# Bounds from the two-particle reduced Hamiltonian: 7 electrons in 5 orbitals of the radical [CH]=C=S

The radical C₂HS (SMILES [CH]=C=S, with its heavy atoms numbered from the left). It lies along z. Bond lengths in Å: C2–S 1.63. We keep 7 electrons in 5 localized ROHF/def2-SVP orbitals of the doublet, and freeze the other 22. Filled in the mean field: 1 = σ(C2–S), 2 = s(S), 3 = px(S). Half filled: 4 = py(C1) − py(S). Empty: 5 = σ*(C2–S).

H = Σ h_pq E_pq + ½ Σ (pq|rs) (E_pq E_rs − δ_qr E_ps), where E_pq = a†_p↑ a_q↑ + a†_p↓ a_q↓. It is defined by these rounded integrals, in units of 10 millihartree, with h_pq = h_qp and (pq|rs) = (qp|rs) = (rs|pq). Any others are zero.
h11 = −346, h22 = −324, h33 = −285, h44 = −266, h55 = −249, h12 = −24, h15 = 20, h25 = 14
(11|11) = 69, (11|22) = 36, (11|33) = 41, (11|44) = 38, (11|55) = 58, (22|22) = 56, (22|33) = 45, (22|44) = 42, (22|55) = 41, (33|33) = 46, (33|44) = 38, (33|55) = 41, (44|44) = 40, (44|55) = 38, (55|55) = 54
(12|12) = 1, (13|13) = 3, (14|14) = 2, (15|15) = 13, (23|23) = 9, (24|24) = 8, (25|25) = 5, (34|34) = 2, (35|35) = 2, (45|45) = 2
(11|12) = 2, (11|15) = 6, (11|25) = −8, (22|15) = −8, (22|25) = 4, (33|12) = 2, (33|15) = −5, (33|25) = −2, (44|12) = 2, (44|15) = −4, (44|25) = −2, (55|12) = 1, (55|15) = 4, (55|25) = −5
(12|15) = −2, (12|25) = −2, (13|23) = 3, (13|35) = −2, (14|24) = 2, (14|45) = −2, (15|25) = −1, (23|35) = −2, (24|45) = −2

Proved bounds are rounded outwards, and the gaps between them come from the printed numbers. Means, estimates and other approximate numbers below are rounded one at a time, so a list of them can miss its exact total in the last digit, and one that shows as zero may just be small. The bounds and gains that are used to compare choices come from unrounded coefficients, so a proof with rounded ones can differ from them. Choices that are combined are tuned again together, so their gains do not simply add.

The aim is to bound the lowest energy E of 7 electrons from below, with a proof that diagonalizes only a two-particle matrix.

## A trial state

H is small enough to diagonalize numerically, so we use the ground state and its energy to choose a short trial state, allowing up to nine configurations and 36 determinants in all. For an upper bound, mix these configurations, where |222↑0⟩ means a†_1↑ a†_1↓ a†_2↑ a†_2↓ a†_3↑ a†_3↓ a†_4↑ acting on the vacuum, and so on:
φ1 = |222↑0⟩
φ2 = |022↑2⟩
φ3 = |202↑2⟩
φ4 = |↑22↓↑⟩ − |↓22↑↑⟩
The determinant |222↑0⟩ has the energy −2·346 − 2·324 − 2·285 − 266 + 69 + 56 + 46 + 4·36 + 4·41 + 2·38 + 4·45 + 2·42 + 2·38 − 2·1 − 2·3 − 2 − 2·9 − 8 − 2 = −1319. By the Slater–Condon rules, the lower triangle of ⟨φi|H + 1319|φj⟩ is
φ1: 0
φ2: 13, 193
φ3: 5, 1, 208
φ4: −4, 4, −2, 179
Take ψ = 50 φ1 − 3 φ2 − φ3 + φ4. Then ⟨ψ|H + 1319|ψ⟩ = −2690 and ⟨ψ|ψ⟩ = 2512, so E ≤ −1319 − 2690/2512 ≤ −1320.07.

## Putting every pair in the lowest pair state

Each of N particles belongs to N − 1 pairs, so H is the sum over all pairs of M/(N − 1), where M = h(1) + h(2) + (N − 1) v(1, 2) is Coleman's reduced Hamiltonian for two particles, and v is the repulsion. If M's lowest eigenvalue is m, then M − m is a sum of projectors on pair states, each of which contributes the square of an operator that removes a pair. There are N(N − 1)/2 pairs, so E ≥ N m/2.

Write s12 for the singlet pair state of orbitals 1 and 2, t12 for their triplets, and so on. The diagonal of M is 2 h_pp + (N − 1)(pp|pp) for s_pp, and h_pp + h_qq + (N − 1)((pp|qq) ± (pq|pq)) for s_pq and t_pq. All eigenvalues below include the off-diagonal elements too, and were bounded in exact arithmetic.

With N = 7 electrons, the diagonal is
s11 −278, s12 −448, s13 −367, s14 −372, s15 −169, s22 −312, s23 −285, s24 −290, s25 −297, s33 −294, s34 −311, s35 −276, s44 −292, s45 −275, s55 −174
t12 −460, t13 −403, t14 −396, t15 −325, t23 −393, t24 −386, t25 −357, t34 −335, t35 −300, t45 −299
Its lowest singlet and triplet eigenvalues are at least −477.38 and −465.31, so E ≥ −3.5·477.38 = −1670.83.

The same can be done with the 3 holes. The completely filled state has the energy −1097. Holes repel each other as electrons do, and their one-particle matrix is minus the Fock matrix of that state, h′_pq = −h_pq − Σ_r (2 (pq|rr) − (pr|rq)):
h′11 = −50, h′22 = −37, h′33 = −75, h′44 = −72, h′55 = −139, h′12 = 16, h′15 = −2, h′25 = 5

With N = 3 holes, the diagonal is
s11 38, s12 −13, s13 −37, s14 −42, s15 −47, s22 38, s23 −4, s24 −9, s25 −84, s33 −58, s34 −67, s35 −128, s44 −64, s45 −131, s55 −170
t12 −17, t13 −49, t14 −50, t15 −99, t23 −40, t24 −41, t25 −104, t34 −75, t35 −136, t45 −139
Its lowest singlet and triplet eigenvalues are at least −175.35 and −139.79, so E ≥ −1097 − 1.5·175.35 = −1360.025.

Holes do better, so go on with holes. The bound is still about 40.0 below the upper bound.

## Limits on how the pairs can be distributed

From now on let s12 and t12 also stand for the mean numbers of hole pairs in those states, and n1 for the mean number of holes in orbital 1. Counting pairs gives 2 n1 = 2 s11 + Σ_q (s1q + t1q), over q ≠ 1. The bound lets all 3 pairs sit in one state, which fermions can't do. None of these quantities can be negative:
- 1.5 − Σ s, summed over all singlet states, which is half the excess of the total spin squared over its least value.
- 1 − n_p + s_pp, 2 − n_p − n_q + 2 s_pq and 6 − 3 n_p − 3 n_q + 2 t_pq, from squaring the operators that add a pair of holes (the D condition).
- n_p − 2 s_pp, n_p + s_pq − t_pq and 3 n_p − 3 s_pq − t_pq, from squaring the operators that flip a spin in p, or move a particle from p to q without or with a spin matrix (the G condition).
Subtracting any positive multiples of them from H only lowers it, and changes only the diagonal of M and a constant. Subtracting x s_pq or x t_pq lowers that element by 2x, and subtracting x n_p lowers each element by x for each of its particles in p.

Optimizing all 71 quantities together shows that they could raise the bound to about −1323.01 (computed, not proved), and we look for a short proof that comes close to that. We add a few quantities at a time, and stop when the rest would close little of the gap to the upper bound.

## Round 1

The bound so far would be reached by about these numbers of pairs, after sharing out any under 0.1 among the rest:
s55 = 3
They imply n ≈ (0.00, 0.00, 0.00, 0.00, 3.00), against (0.01, 0.00, 0.00, 1.00, 1.99) in ψ. That puts more than two holes in orbital 5. By itself a quantity can help only if it is negative for these numbers, and it can be used most heavily if it is nearly zero in ψ. Each table has a selection of the quantities not yet subtracted. Of those that are clearly negative, it has up to seven that are most negative compared with their effect on M, and any with Σ s. Of those that are clearly positive, it has the one that is smallest in ψ. The last column is what each quantity would add alone, with the best multiples (computed, not proved).

| quantity | for these numbers | in ψ | gain |
| --- | --- | --- | --- |
| 1.5 − Σ s | −1.50 | 0.00 | 26.7 |
| 1 − n4 + s44 | 1.00 | 0.00 | 0.0 |
| n5 − 2 s55 | −3.00 | 0.00 | 34.9 |
| 2 − n1 − n5 + 2 s15 | −1.00 | 0.00 | 20.9 |
| 6 − 3 n1 − 3 n5 + 2 t15 | −3.00 | 0.00 | 34.6 |
| 2 − n2 − n5 + 2 s25 | −1.00 | 0.01 | 11.4 |
| 6 − 3 n2 − 3 n5 + 2 t25 | −3.00 | 0.02 | 34.1 |
| 2 − n3 − n5 + 2 s35 | −1.00 | 0.01 | 10.4 |

Optimizing these together, and leaving out those that add little, leads us to subtract
12.4(n5 − 2 s55)

This leaves the constant 0 to pay, and the diagonal of M becomes
s11 38, s12 −13, s13 −37, s14 −42, s15 −59.4, s22 38, s23 −4, s24 −9, s25 −96.4, s33 −58, s34 −67, s35 −140.4, s44 −64, s45 −143.4, s55 −145.2
t12 −17, t13 −49, t14 −50, t15 −111.4, t23 −40, t24 −41, t25 −116.4, t34 −75, t35 −148.4, t45 −151.4
Its lowest singlet and triplet eigenvalues are at least −152.11 and −152.08, so E ≥ −1097 − 1.5·152.11 = −1325.165.

## Round 2

The bound so far would be reached by about these numbers of pairs, after sharing out any under 0.1 among the rest:
s55 = 1.02, t45 = 1.98
They imply n ≈ (0.00, 0.00, 0.00, 0.99, 2.01).

| quantity | for these numbers | in ψ | gain |
| --- | --- | --- | --- |
| 1.5 − Σ s | 0.48 | 0.00 | 0.0 |
| 2 − n4 − n5 + 2 s45 | −1.00 | 0.00 | 1.6 |
| n4 + s45 − t45 | −0.99 | 0.00 | 1.6 |

Optimizing these together with the ones subtracted earlier, and leaving out those that add little, leads us to subtract, in all,
2(1.5 − Σ s) + 11.9(n5 − 2 s55) + 2.7(n4 + s45 − t45)

This leaves the constant 3 to pay, and the diagonal of M becomes
s11 42, s12 −9, s13 −33, s14 −40.7, s15 −54.9, s22 42, s23 0, s24 −7.7, s25 −91.9, s33 −54, s34 −65.7, s35 −135.9, s44 −65.4, s45 −147, s55 −142.2
t12 −17, t13 −49, t14 −52.7, t15 −110.9, t23 −40, t24 −43.7, t25 −115.9, t34 −77.7, t35 −147.9, t45 −148.2
Its lowest singlet and triplet eigenvalues are at least −149.02 and −148.93, so E ≥ −1097 − 1.5·149.02 − 3 = −1323.53.

## Where the slack is

As we saw, all the quantities together give about −1323.01. They only change the diagonal of M. The full D, Q and G conditions, whose squares also mix different orbitals, would give about −1320.36 with the same limit on the spin (both computed, not proved).

The lower bound is at most 3.46 below the upper bound. Evaluating each nonnegative part in ψ shows where that slack lies.

| part | slack |
| --- | --- |
| 2(1.5 − Σ s) | 0.00 |
| 11.9(n5 − 2 s55) | 0.01 |
| 2.7(n4 + s45 − t45) | 0.01 |
| the pairs above the lowest eigenvalue of M | 3.44 |

## Result

So −1323.53 ≤ E ≤ −1320.07 is proved for this Hamiltonian. The window is 3.46 wide (about 35 millihartree). Diagonalizing in floating point gives E ≈ −1320.25, which isn't part of the proof.